Moment hierarchy for the mixed-field Ising antiferromagnet on the face-centred cubic lattice, g = 10, h = 2

Spins 1/2 with Pauli matrices X, Y, Z sit on the infinite face-centred cubic lattice. Its 3D cell has one site (A), and A(1,0,0) is A shifted by (1,0,0) cells. Each cell's six bonds are equivalent, with J = 1: A–A(1,0,0), A–A(0,1,0), A–A(0,0,1), A–A(1,−1,0), A–A(1,0,1), A–A(0,1,1).
H = Σ J ZᵢZⱼ − h Σ Xᵢ − g Σ Zᵢ counts each bond once, with g = 10 and h = 2. Bound the ground-state energy per site, e.

Bounds and proved ranges are rounded outwards (lower ends down, upper ends up). Gaps and percentages come from the printed numbers.

Let z be the mean of ⟨ZZ⟩ over the bonds, x that of ⟨X⟩ over the sites and m that of ⟨Z⟩ over the sites. Then e = 6z − 2x − 10m. Squares give a first bound. Products are symmetrized, so that anticommuting strings cancel, and a string outside H is bounded by ±1.
Call A site 0 and A(1,0,0), A(−1,0,0), A(0,1,0), A(0,−1,0), A(0,0,1), A(0,0,−1), A(1,−1,0), A(−1,1,0), A(1,0,1), A(−1,0,−1), A(0,1,1), A(0,−1,−1) sites 1 to 12, with T₁ = Z₀Z₁+Z₀Z₂+Z₀Z₃+Z₀Z₄+Z₀Z₅+Z₀Z₆+Z₀Z₇+Z₀Z₈+Z₀Z₉+Z₀Z₁₀+Z₀Z₁₁+Z₀Z₁₂, T₂ = X₀ and T₃ = Z₀. For V = −0.91 − 0.09 T₁ + 0.44 T₂ + T₃,
  0 ≤ V² = 0.8281 + 0.1638 T₁ − 0.8008 T₂ − 1.82 T₃ + 0.0081 T₁² − 0.0792 T₁T₂ − 0.18 T₁T₃ + 0.1936 T₂² + 0.88 T₂T₃ + T₃².
On average T₁ = 12z, T₂ = x, T₃ = m, T₁² ≤ 96 + 48z, T₁T₂ = 0, T₁T₃ = 12m, T₂² = 1, T₂T₃ = 0 and T₃² = 1, so 2.3544 z − 0.8008 x − 3.98 m ≥ −2.7993.
Multiplying by 2.513 gives e ≥ −7.03465 + R, with the remainder R = 0.0834 z + 0.01242 x + 0.00174 m (rounded away from zero). Since z ≥ −1, x ≥ −1 and m ≥ −1, R ≥ −0.09756. So e ≥ −7.1323.

Any state bounds e from above. These repeat a unit along the given cell vectors, perhaps with commuting or disjoint gates on top, so that interval arithmetic can evaluate them on the infinite lattice.
optimized unit | repeated by | e ≤
four unentangled spins | (1,1,1) (1,−1,1) (1,−1,−1) | −5.5129
four spins with 24 commuting gates exp(−iθSᶻSᶻ), one a bond, in local axes | (1,1,1) (1,−1,1) (1,−1,−1) | −5.5941
one 16-site cluster | (3,0,1) (1,−2,1) (0,2,2) | −5.5557
one 16-site cluster joined by four 4-site gates | (3,−1,1) (1,1,3) (0,2,0) | −5.5890

The matrix ⟨P†Q⟩ over any list of operators is positive semidefinite in every state. A ground state averaged over symmetries keeps its energy, so entries can be equated under translations and 48 point operations, and many vanish or coincide by spin symmetries and time reversal. Optimizing over the remaining entries, or moments, is a semidefinite program, whose dual certificate is verified in interval arithmetic. The list is centred on A, with 1 included, and reach is the sum of an operator's sites' distances from the centre, in bonds. For example, with A, A(1,0,0), A(−1,0,0), A(0,1,0) as sites 0 to 3, the matrix's real part includes
P \ Q | Z₀ | Z₁ | Z₂ | Z₃ | iY₀
Z₀ | 1 | z | z | z | x
Z₁ | z | 1 | ⟨Z₁Z₂⟩ | z | 0
Z₂ | z | ⟨Z₁Z₂⟩ | 1 | ⟨Z₂Z₃⟩ | 0
Z₃ | z | z | ⟨Z₂Z₃⟩ | 1 | 0
iY₀ | x | 0 | 0 | 0 | 1

rung | operators added (how many) | moments | e ≥ | relative gap to −5.5941 | uncertified z, x, m | seconds
1 | X, Y, Z to reach 1 (39); H's own bond strings to reach 1 (12) | 26 | −5.7651 | 3.1% | 0.23, 0.62, 0.59 | <0.1
2 | H's own bond strings to reach 3 (120) | 103 | −5.7434 | 2.7% | 0.24, 0.63, 0.59 | 0.2
3 | other Pauli strings on bonds to reach 1 (96) | 224 | −5.6767 | 1.5% | 0.27, 0.66, 0.60 | 0.7
4 | X, Y, Z to reach 2 (165); H's own bond strings to reach 4 (216) | 563 | −5.6531 | 1.1% | 0.30, 0.67, 0.61 | 5

Starting from rung 3's −5.6767, each group of operators is either dropped or extended by one shell, and the extensions' gains were used to choose rung 4:
operators | e ≥ if dropped | next reach (how many) | moments | e ≥ if extended
X, Y, Z | −5.7750 | 2 (165) | 420 | −5.6538
H's own bond strings | −5.7061 | 4 (216) | 359 | −5.6677
other Pauli strings on bonds | −5.7434 | 2 (288) | 571 | −5.6691
Dropping X, Y, Z costs most, 0.0983 or 119% of that rung's gap. Of the extensions that were run, that of X, Y, Z gains most, 0.0229 or 28% of that rung's gap.

Rung 4 raises the −7.1323 worked out above to −5.6531, with a separate certificate that isn't printed. So −5.6531 ≤ e ≤ −5.5941, which is 0.0812 to 0.1402 below the unentangled state's −5.5129. Diagonalizing 15 sites with periods (2,1,1) (2,−2,1) (1,−2,−2) gives an uncertified −5.5939, which the upper bound rules out for the infinite lattice. Minimizing and maximizing a mean under rung 3 and e ≤ −5.5941 bounds it too.
symmetry-averaged mean | rung 4, uncertified | best trial state | proved range
z | 0.296 | 0.391 | 0.081 to 0.472
x | 0.668 | 0.732 | 0.459 to 0.785
m | 0.609 | 0.647 | 0.490 to 0.712
ZZ on A–A(1,1,1) (2 steps) | 0.459 | not run | 0.281 to 0.737
ZZ on A–A(1,1,0) (2 steps) | 0.402 | not run | 0.143 to 0.547
ZZ on A–A(2,1,1) (3 steps) | 0.310 | not run | not run
ZZ on A–A(1,1,−1) (3 steps) | 0.289 | not run | not run

At other values of h, rung 3 and a state with commuting gates, its repeating unit and angles chosen afresh for each row, give these bounds, beside the rung's uncertified means:
h | e ≥ | e ≤ | relative gap | z | x | m | ZZ on A–A(1,1,1)
0.5 | −5.0345 | −5.0313 | 0.064% | 0.02 | 0.14 | 0.51 | 0.60
1 | −5.1523 | −5.1273 | 0.49% | 0.09 | 0.34 | 0.53 | 0.57
1.5 | −5.3731 | −5.2955 | 1.5% | 0.20 | 0.54 | 0.58 | 0.52
2.5 | −6.0224 | −5.9660 | 0.95% | 0.29 | 0.72 | 0.60 | 0.43
3 | −6.3900 | −6.3482 | 0.66% | 0.29 | 0.75 | 0.59 | 0.40
4 | −7.1641 | −7.1377 | 0.37% | 0.27 | 0.79 | 0.56 | 0.35